Quantum Max Cut on a graph with 14 vertices and 27 edges

On 14 qubits, hᵢⱼ = (1 − SWAPᵢⱼ)/2 projects on a singlet. Bound the top eigenvalue λ of Σ hᵢⱼ over the 27 edges 1–2, 2–3, 2–6, 2–8, 2–12, 2–13, 2–14, 3–4, 3–7, 3–13, 4–5, 4–9, 5–6, 5–11, 6–7, 6–13, 7–8, 7–12, 7–14, 8–9, 8–13, 9–10, 10–11, 10–14, 11–12, 12–13, 13–14.

Bounds are rounded outwards (lower ones down, upper ones up). Percentages come from the printed bounds, and the share of λ that the matching achieves is rounded down.

Any state's score bounds λ from below. A maximum cut, {1,3,6,8,9,11,12,14} | {2,4,5,7,10,13}, misses 2–13, 4–5, 8–9, 11–12, and scores 23/2 as a product state. Singlets on the matching 1–2, 3–7, 4–9, 5–6, 8–13, 10–14, 11–12 leave 1/4 on the other edges, and score 7 + 20/4 = 12.

From above, a star of d edges has Σh ≤ (d+1)/2, so the positive parts of 2⟨h⟩ − 1 form a fractional matching. Its dual, yᵢ + yⱼ ≥ 1 with y = 1 on {2} and 1/2 on {3…14} (0 elsewhere), gives λ ≤ (27 + 7)/2 = 17.

Squares of Hermitian operators are nonnegative, and expand by h² = h and {hᵢⱼ, hᵢₖ} = (hᵢⱼ + hᵢₖ − hⱼₖ)/2. Images are under the 10 symmetries generated by (5 9)(6 8)(10 11)(12 14) and (3 6 12 14 8)(4 5 11 10 9).
  (4 − 2h₁,₂ − (h₂,₃ + h₂,₆ + h₂,₈ + h₂,₁₂ + h₂,₁₄))² ≤ 16 − 7h₁,₂ − 4(h₂,₃ + h₂,₆ + h₂,₈ + h₂,₁₂ + h₂,₁₄) (non-edges dropped), weight 13
  (8 − 3(h₂,₃ + h₃,₇ + h₃,₁₃) − 4h₃,₄)² = 64 − 24(h₂,₃ + h₃,₇ + h₃,₁₃) − 30h₃,₄ − 6(h₂,₄ + h₄,₇ + h₄,₁₃) − 4.5(h₂,₇ + h₂,₁₃ + h₇,₁₃), weight 1, 5 images
  (7 − 4h₃,₄ − 3(h₄,₅ + h₄,₉))² = 49 − 28h₃,₄ − 22.5(h₄,₅ + h₄,₉) − 6(h₃,₅ + h₃,₉) − 4.5h₅,₉, weight 2, 5 images
  (3 − (h₃,₇ + h₆,₇ + h₇,₈ + h₇,₁₂ + h₇,₁₄))² = 9 − 3(h₃,₇ + h₆,₇ + h₇,₈ + h₇,₁₂ + h₇,₁₄) − 0.5(h₃,₆ + h₃,₈ + h₃,₁₂ + h₃,₁₄ + h₆,₈ + h₆,₁₂ + h₆,₁₄ + h₈,₁₂ + h₈,₁₄ + h₁₂,₁₄), weight 22
  (3 − (h₂,₁₃ + h₃,₁₃ + h₆,₁₃ + h₈,₁₃ + h₁₂,₁₃ + h₁₃,₁₄))² ≤ 9 − 2.5(h₂,₁₃ + h₃,₁₃ + h₆,₁₃ + h₈,₁₃ + h₁₂,₁₃ + h₁₃,₁₄) − 0.5(h₂,₃ + h₂,₆ + h₂,₈ + h₂,₁₂ + h₂,₁₄) (non-edges dropped), weight 27
The weighted sum is ≥ 0, with constant 13×16 + 5×64 + 5×2×49 + 22×9 + 27×9 = 1459. Dropping non-edges, each coefficient of −h should reach 90:
  1–2: 13×7 = 91
  2–3, 2–6, 2–8, 2–12, 2–14: 13×4 + 24 + 27×0.5 = 89.5, short by 0.5 each
  2–13: 5×4.5 + 27×2.5 = 90
  3–4, 5–6, 8–9, 10–14, 11–12: 30 + 2×28 = 86, short by 4 each
  3–7, 6–7, 7–8, 7–12, 7–14: 24 + 22×3 = 90
  3–13, 6–13, 8–13, 12–13, 13–14: 24 + 27×2.5 = 91.5
  4–5, 4–9, 5–11, 9–10, 10–11: 2×2×22.5 = 90
Since h ≤ 1, λ ≤ (1459 + 22.5)/90 < 16.4612.

Diagonalization certifies 14.4736 ≤ λ ≤ 14.4737. Measured from the lower end, the stars are 17% off and these squares 14%. At level k of a hierarchy, a semidefinite program finds the best sum of squares of degree-k polynomials in Paulis or swaps:
  Pauli level 1 (21 moments): λ ≤ 22.0769, 53% off
  swap level 1 (384 moments, 0.1 s): λ ≤ 15.0661, 4.1% off
  Pauli level 2 (384 moments, 0.4 s): λ ≤ 14.7262, 1.7% off

Uncertified ⟨h⟩ at swap level 1 (in brackets, one of several top eigenstates, symmetrized), for one edge of each symmetry class: 0.64 (0.60) on 1–2, 0.53 (0.56) on 2–3, 0.03 (0.02) on 2–13, 0.58 (0.43) on 3–4, 0.57 (0.59) on 3–7, 0.57 (0.59) on 3–13, 0.63 (0.62) on 4–5. The relaxation puts 24.071 on the 78 pairs within {2…14}, where a total spin ≥ 1/2 allows (13 − 1)(13 + 3)/8 = 24. That constraint alone gives 15.0597, closing 1% of the gap. Summed before rounding, the relaxation puts 3.139 on 4–5, 4–9, 5–11, 9–10, 10–11, whose top eigenvalue is ≈ 3.118. That constraint alone gains almost nothing.

Total spin 7 scores 0. For each lower total spin S, the top eigenvalue, and its bound from swap level 1 with ⟨hS²⟩ = S(S+1)⟨h⟩ imposed:
  S = 6, irrep [13,1], dimension 14 − 1 = 13: 4.400; bound 4.401
  S = 5, irrep [12,2], dimension 91 − 14 = 77: 7.732; bound 7.778
  S = 4, irrep [11,3], dimension 364 − 91 = 273: 10.027; bound 10.433
  S = 3, irrep [10,4], dimension 1001 − 364 = 637: 12.178; bound 12.635
  S = 2, irrep [9,5], dimension 2002 − 1001 = 1001: 13.851; bound 14.168
  S = 1, irrep [8,6], dimension 3003 − 2002 = 1001: 14.474; bound 14.962
  S = 0, irrep [7,7], dimension 3432 − 3003 = 429: 14.209; bound 14.806
Only S = 0 and 1 have bounds reaching λ.

By the printed squares alone, the matching achieves 12/16.4612 ≥ 72.8% of λ.